A renormalized lower bound for the spin-1 Heisenberg chain with single-ion anisotropy and biquadratic exchange

Each site n ∈ ℤ has a spin Sₙ of length 1 (ħ = 1), and

H = Σₙ [Sₙ·Sₙ₊₁ + 0.25 (Sᶻₙ)² + 0.5 (Sₙ·Sₙ₊₁)²].

Bound the ground-state energy per site, e, by consistent marginals that a matrix-product tensor compresses.

Bounds are rounded outwards (lower ones down, upper ones up). Gaps come from the printed numbers.

Take the matrix-product state with A(+) = [[1, 0], [−8, −1]], A(0) = [[−6, −1], [−1, 6]] and A(−) = [[−1, 8], [0, 1]]. On the entries 11, 12, 22 of a symmetric M, its transfer map M → ΣAMAᵀ is [[38, −4, 65], [−2, −37, 2], [65, 4, 38]], with leading eigenvalue 103. Contracting with the fixed point [[0.500, 0], [0, 0.500]] (shown rounded) on both sides gives ⟨Sₙ·Sₙ₊₁⟩ = −1.3279, ⟨(Sᶻₙ)²⟩ = 0.6408 and ⟨(Sₙ·Sₙ₊₁)²⟩ = 2.0000, so e ≤ −0.1677. Bond dimension χ = 48 gives e ≤ −0.1945. The best product state found has 0.1211, which puts the correlation energy at about 0.3156. Gaps to −0.1945, in brackets below, are fractions of that.

Minimizing the energy over density matrices of a window whose left and right marginals agree gives e ≥ −0.37501 on 2 sites (57%), −0.334 on 3 (44%), −0.224 on 4 (9.3%) and −0.205 on 5 (3.3%), the last in 0.2 s.

Beyond four sites, keep only ω = (1⊗W⊗1)ρ(1⊗W⊗1)ᵀ, of side 9χ², where W sends the inner spins to the product of their matrices: ++ → [[1, 0], [0, 1]], +0 → [[−6, −1], [49, 2]], +− → [[−1, 8], [8, −65]], 0+ → [[2, 1], [−49, −6]], 00 → [[37, 0], [0, 37]], 0− → [[6, −49], [1, −2]], −+ → [[−65, −8], [−8, −1]], −0 → [[−2, 49], [−1, 6]], −− → [[1, 0], [0, 1]], and so on. If R and L multiply in one more spin's matrix on the right and on the left, the next length's ω′ ⪰ 0 has tr_right ω′ = (1⊗R)ω(1⊗R)ᵀ and tr_left ω′ = (L⊗1)ω(L⊗1)ᵀ. The state is also averaged over rotations about z and the rotation by π about x, which the four-site ρ must respect. The true state meets all these conditions whatever the tensor, so each entry below is a lower bound on e. A column ends when it stalls, closes the gap or grows costly.

sites | side of ρ | the tensor above | a χ = 3 tensor with energy −0.178
6 | 729 | −0.21401 (6.2%), 0.2 s | −0.2027 (2.6%), 1 s
8 | 6561 | −0.212 (5.5%), 0.2 s | −0.1991 (1.5%), 2 s
12 | 3¹² | −0.211 (5.2%), 0.4 s | −0.19851 (1.3%), 6 s
16 | 3¹⁶ | −0.211 (5.2%), 0.5 s | −0.1985 (1.3%), 9 s

Compression leaves a gap of 0.0040 at best in this table, 2.6 times smaller than the 0.0105 of five full sites. A random χ = 2 tensor gives −0.208 (4.3%) on 12 sites, which beats the tensor above there. Altogether −0.1985 ≤ e ≤ −0.1945. The lower bound comes from the table's entry for 16 sites and χ = 3, and the upper from the state with χ = 48, by separate certificates that are not printed.

uncertified mean | optimum on 16 sites, χ = 3 | a trial state of large χ
Sₙ·Sₙ₊₁ | −1.1866 | −1.2122
(Sᶻₙ)² | 0.6271 | 0.6239
(Sₙ·Sₙ₊₁)² | 1.6626 | 1.7234